Four spin-½ fermions on a ring with a barrier

Four spin-½ fermions (ħ = m = 1) move in the continuum on a ring of circumference 8, with −4 ≤ x ≤ 4, in the potential v(x) = 0.2χ[−0.25, 0.25], where χ is 1 on its interval and 0 elsewhere. They have the Gaussian repulsion w(r) = 0.5 exp(−4r²) along the chord r = (8/π)|sin(πΔx/8)|. E is the lowest singlet without flux. What does a flux Φ of half a quantum do?

Bounds, including those on one-particle levels, are rounded outwards (lower ones down, upper ones up). Gaps come from the printed numbers.

The lowest one-particle levels are:
Φ | orbital | free wavenumber | energy to first order in v | certified at least
0 | 1 | 0 | 0 + 0.013 | 0.011
0 | 2, 3 | ±(1/4)π | 0.308 + 0.013 ± 0.012 | 0.308, 0.332
0 | 4, 5 | ±(1/2)π | 1.234 + 0.012 ± 0.011 | 1.234, 1.257
0 | 6, 7 | ±(3/4)π | 2.776 + 0.013 ± 0.010 | 2.778, 2.798
½ | 1, 2 | ±(1/8)π | 0.077 + 0.013 ± 0.012 | 0.077, 0.100
½ | 3, 4 | ±(3/8)π | 0.694 + 0.012 ± 0.012 | 0.694, 0.718
Dropping w gives E ≥ 2 × 0.011 + 2 × 0.308 = 0.638.

A preliminary trial state gives E ≤ 0.87. Bazley's inequality w ≥ P[P(w + c)⁻¹P]⁻¹P − c holds for any projection P and shift c > 0. If P keeps the orbital products with energy under the cutoff 0.87 + 6c, all others stay at or above 0.87, and a finite matrix gives the bound. Projected singly, the pairs in the orbitals (1,1,2,2), even or odd under exchange, would trade means for harmonic means:
pair | number | ⟨w⟩ | 1/⟨1/(w + 0.15)⟩ − 0.15
(1,1) even | 1 | 0.057 | 0.022
(1,2) odd | 3 | 0.0567 − 0.0546 ≈ 0.0021 | 0.0012
(1,2) even | 1 | 0.0567 + 0.0546 ≈ 0.1113 | 0.0493
(2,2) even | 1 | 0.080 | 0.032
First order is about 0.638 + 0.057 + 3 × 0.0021 + 0.1113 + 0.080 ≈ 0.893. The cutoff 1.77 keeps ten singlets and gives 0.758. The best trial state's main configurations in the first eight orbitals have these uncertified weights.
orbitals | energy | in that matrix's lowest state | in the best trial state
(1,1,2,2) | 2 × 0.011 + 2 × 0.308 = 0.638 | 0.9548 | 0.8568
(1,1,3,3) | 2 × 0.011 + 2 × 0.332 = 0.686 | 0.0441 | 0.1330
(1,2,3,4) | 0.011 + 0.308 + 0.332 + 1.234 = 1.885 | left out | 0.0043
(2,2,3,3) | 2 × 0.308 + 2 × 0.332 = 1.280 | 0.0010 | 0.0021
(1,2,2,5) | 0.011 + 2 × 0.308 + 1.257 = 1.884 | left out | 0.0010
(1,1,2,6) | 2 × 0.011 + 0.308 + 2.778 = 3.108 | left out | 0.0003
(2,2,4,4) | 2 × 0.308 + 2 × 1.234 = 3.084 | left out | 0.0003
all others | – | 0.0001 | 0.0022

Rayleigh–Ritz gives upper bounds, and gaps are relative to w's effect, 0.228.
c | cutoff | states | lower | upper | gap | time
0.15 | 1.77 | 10 | 0.75 | 0.89 | 61% | 70 ms
0.3 | 2.67 | 25 | 0.805 | 0.874 | 30% | 0.096 s
0.7 | 5.07 | 102 | 0.845 | 0.869 | 11% | 0.14 s
1.5 | 9.87 | 411 | 0.8607 | 0.8667 | 2.6% | 0.46 s
3 | 18.87 | 1522 | 0.86513 | 0.86600 | 0.38% | 3.9 s
So 0.86513 ≤ E ≤ 0.86600. The trial state has ⟨Σw⟩ ≈ 0.203 and largest natural occupations 1.989, 1.727, 0.276, 0.006.

The same method encloses the other states.
state | bound without w | main orbitals and weight | lower | upper | minus E
lowest triplet at Φ = 0 | 0.662 | (1,1,2,3), 99% | 0.8320 | 0.8348 | [−0.03400, −0.03033]
lowest quintet at Φ = 0 | 1.885 | (1,2,3,4), over 99% | 1.926687 | 1.926751 | [1.060687, 1.061621]
lowest singlet at Φ = ½ | 0.354 | (1,1,2,2), 99% | 0.56725 | 0.56809 | [−0.29875, −0.29704]
lowest triplet at Φ = ½ | 0.948 | (1,1,2,3), 99% | 1.1179 | 1.1206 | [0.25190, 0.25547]
lowest quintet at Φ = ½ | 1.589 | (1,2,3,4), over 99% | 1.629914 | 1.629980 | [0.763914, 0.764850]
The flux lowers the ground state by between 0.26391 and 0.26755. The ground state is a triplet at Φ = 0 and a singlet at Φ = ½.

Other repulsions give:
w | ground state at Φ = 0 | at Φ = ½ | shift
0.05 exp(−4r²) | singlet [0.66483, 0.66489] | singlet [0.37795, 0.37800] | [−0.28694, −0.28683]
0.125 exp(−4r²) | singlet [0.70109, 0.70135] | singlet [0.41121, 0.41145] | [−0.29014, −0.28964]
0.25 exp(−4r²) | triplet [0.7505, 0.7519] | singlet [0.46477, 0.46563] | [−0.28713, −0.28487]
0.75 exp(−4r²) | triplet [0.9042, 0.9131] | singlet [0.6587, 0.6640] | [−0.2544, −0.2402]